The shared proton in the enol of malonyl fluoride

In the enol of malonyl fluoride (SMILES O=C(F)/C=C(\O)F), let x be the part of the nuclei's displacement that changes sign when the proton moves from one O to the other, and y the accompanying part that does not, in mass-weighted units of 0.449 and 0.716 √u Å. In cm⁻¹, on the whole plane,

H = −83.6 ∂²/∂x² − 32.9 ∂²/∂y² + V(x) + 3650(y − x²)², V = −2516.6x² + 1540.2x⁴.

The surface was fitted to MP2/def2-TZVP energies near the valley, for |x| ≤ 1 (rms error 80 cm⁻¹); the rounded numbers define H. With other modes frozen and an approximate barrier, its splittings can be far from the molecule's. Bound the lowest levels that are even and odd in x, E₀ and E₁, and δ = E₁ − E₀. All claims are about this model, not about experiment.

Bounds, including intermediate ones, derived ones and any figure marked "at least", are rounded outwards (lower ones down, upper ones up). Percentages and values of δ come from the printed numbers.

The valley y = x² has minima of −1028.0 at x = ±0.904. At each x, the motion in y is an oscillator with ground energy √(32.9·3650) ≥ 346.532. Replacing it by that number lowers H (Brattsev and Epstein's form of the Born–Oppenheimer bound). The remaining −83.6 d²/dx² + V has certified levels above −480.717 and −405.151, so E₀ and E₁ are at least −134.185 and −58.619.

The same oscillator state, f(x)exp(−a(y − x²)²/2) with a = √(3650/32.9), gives Born and Huang's upper bounds. Its dependence on x adds 2·83.6·ax² ≤ 1761.2x² to V, and the levels are at most 461.194 and 903.339. Holding the Gaussian at y = 0.27 instead turns V into 266.085 − 4487.6x² + 5190.2x⁴, and gives 279.339 and 523.041.

For a convergent lower bound, set aside 0.2 of the spring as a fixed oscillator:

3650(y − x²)² = 730(y − 0.27)² + 2920S² − (730/0.8)(x² − 0.27)², S = y − 0.27 − (x² − 0.27)/0.8.

V plus the negative term is about −20460.49 + 5131.93x² + 627.7(x² − 5.7)². So H is two oscillators, with quanta 1310.0 and 309.95, plus squares. Bazley and Fox's S² ≥ SPS, with P the projector on products of N states in x, of one parity, and L in y, and the like for the other square, leaves a finite matrix. The upper ends are Ritz values in (N + 1) × (L + 1) states. Past 8 × 6, each row is the tightest on E₀ of three sizes tried.

N × L | E₀ | E₁ | δ | time
3 × 2 | [−11214, 185] | [−9886, 318] | [−10071, 11532] | 20 ms
4 × 3 | [−8277, 170] | [−6979, 288] | [−7149, 8565] | 20 ms
6 × 4 | [−2803, 164] | [−1532, 280] | [−1696, 3083] | 30 ms
8 × 6 | [161.24, 162.09] | [276.8, 278.0] | [114.7, 116.8] | 40 ms
8 × 11 | [161.854, 161.918] | [277.668, 277.745] | [115.75, 115.90] | 60 ms
11 × 15 | [161.91291, 161.91335] | [277.73897, 277.73955] | [115.8256, 115.8267] | 200 ms

This passes the adiabatic lower bound at 8 × 6. Relative to the zero-point energy 1190, that bound is off by 25%, Born and Huang's by 25% and the fixed Gaussian's by 9.9%. For this model of the enol of malonyl fluoride, the best bounds above give 115.8256 ≤ δ ≤ 115.8267. Differences of one-sided bounds are not bounds: the valley alone gives δ ≈ 75.566 (too low), Born and Huang's state gives δ ≈ 442.145 (too high) and the fixed Gaussian gives δ ≈ 243.702 (too high). E₀ lies below the saddle's energy plus the zero-point energy in y, by at least 180.

Gaps and ratios use the printed bounds unless stated. Intermediate decimals and uncertified values are each rounded from full precision.